Zero-point isotope shift between ⁷⁵As¹H⁺ and ⁷⁵As²H⁺

The ²Π state of ⁷⁵As¹H⁺, not rotating and with electron spin ignored, is modelled in cm⁻¹ on the whole line by

H = −38.141 d²/dx² + V, V = 31660y² − 800y³ + 1200y⁴ − 700y⁵, y = 1 − e⁻ˣ < 1.

Here x = 1.5(r − 1.534) for a bond length r in Å, and the reduced mass 0.99445 u gives the kinetic coefficient K = 38.141. V was fitted to CCSD(T)/def2-TZVPP energies from 1.22 to 2.19 Å (rms error 4 cm⁻¹ about its unrounded minimum) and made to keep a single well outside that range; the rounded numbers define H.

For ⁷⁵As²H⁺ (reduced mass 1.9614 u) V is the same and K = 19.338. With E(K) the lowest eigenvalue, bound Δ = E(38.141) − E(19.338), and the rms spread of r in ⁷⁵As¹H⁺. All claims are about this model, not about experiment.

Bounds, including derived ones and any figure marked "at least", are rounded outwards (lower ones down, upper ones up). Percentages of Δ come from the printed bounds, and ⟨V⟩ is the printed upper bound less the kinetic energy.

Sturm's theorem gives V ≥ 31360y², a Morse curve, so at each K used below

E(K) ≥ √(31360K) − K/4.

This is 1084.12 for ⁷⁵As¹H⁺ and 773.90 for ⁷⁵As²H⁺. The state exp(−px − be⁻ˣ) has kinetic energy Kp/2. For ⁷⁵As¹H⁺, p = 28.38 and b = 28.9 give 541.2208 and ⟨V⟩ ≈ 548.9574, so E ≤ 1090.1782, with energy variance 41.94. For ⁷⁵As²H⁺, p = 39.98 and b = 40.5 give 386.5666 and ⟨V⟩ ≈ 391.4782, so E ≤ 778.0448, with energy variance 13.81. From V ≥ 31300y², the next levels are at least 3192 and 2290. Temple's inequality subtracts 41.94/2101.8 and 13.81/1512.0, leaving the lower bounds 1090.1581 and 778.0356.

Subtracting gives 306 ≤ Δ ≤ 317 with the Morse bound. But H is linear in K, so E(K) is concave, and the slope Δ/18.803 lies between those of chords reaching a distance h further out on either side, to fictitious masses. Errors in E are then multiplied by 18.803/h, while curvature costs more as h grows. With h = 3, the Morse formula gives E(41.141) ≥ 1125.57 and E(16.338) ≥ 711.7, so

(1125.57 − 1090.1782)/3 ≤ Δ/18.803 ≤ (778.0448 − 711.7)/3, or 221 ≤ Δ ≤ 416.

The table repeats this with three grades of bound on E, each also calculated at the fictitious masses. The last multiplies the trial state by a sextic in y (8 ms per mass), which gives [1090.172341, 1090.172342] and [778.042283, 778.042284] for the two real ones.

Δ from | Morse | Temple | Temple, 7 functions
subtraction | [306, 317] | [312.113, 312.143] | [312.130057, 312.130059]
h = 10 | [237, 450] | [250, 445] | [250, 445]
h = 3 | [221, 416] | [261, 393] | [261, 393]
h = 0.8 | [121, 476] | [264, 381] | [265, 381]
h = 0.2 | [−305, 764] | [264, 378] | [266, 378]
h = 0.04 | [−2580, 2320] | [257, 381] | [266, 377]

With the Morse bound, subtraction (3.5% of Δ) beats the best chords (62%, at h = 3). With Temple's, subtraction (0.0096% of Δ) beats the best chords (37%, at h = 0.2). With 7 functions, subtraction (6.4×10⁻⁷% of Δ) beats the best chords (36%, at h = 0.04). The table's best ends give 312.130057 ≤ Δ ≤ 312.130059 cm⁻¹. The harmonic rule √31660·(√38.141 − √19.338) = 316.425 is too high by at least 4.2; less the Morse term 18.803/4 it is 311.724, too low by at least 0.40.

The slope dE/dK is ⟨−d²/dx²⟩. Chords to K = 38.141 ± 0.04, with 11 functions, put it between 14.1733 and 14.1809, so Heisenberg's inequality gives Var x ≥ 1/(4·14.1809). In the other direction, the sum rule Σₙ(Eₙ − E₀)|x₀ₙ|² = 38.141 gives Var x ≤ 38.141/(E₁ − E₀). From V ≥ 31300y², E₂ ≥ 5224, and Lehmann's method with 10 functions proves E₁ − E₀ ≥ 2122.58. Dividing by the scale 1.5 Å⁻¹, the rms spread of r in ⁷⁵As¹H⁺ lies in [8.851, 8.937] pm. A grid solution has 8.894 pm, with 1.9% of the sum rule beyond n = 1 (both uncertified). The harmonic value 8.7824 pm is too low by at least 0.068 pm.

Gaps and ratios use the printed bounds unless stated. Intermediate decimals and uncertified values are each rounded from full precision.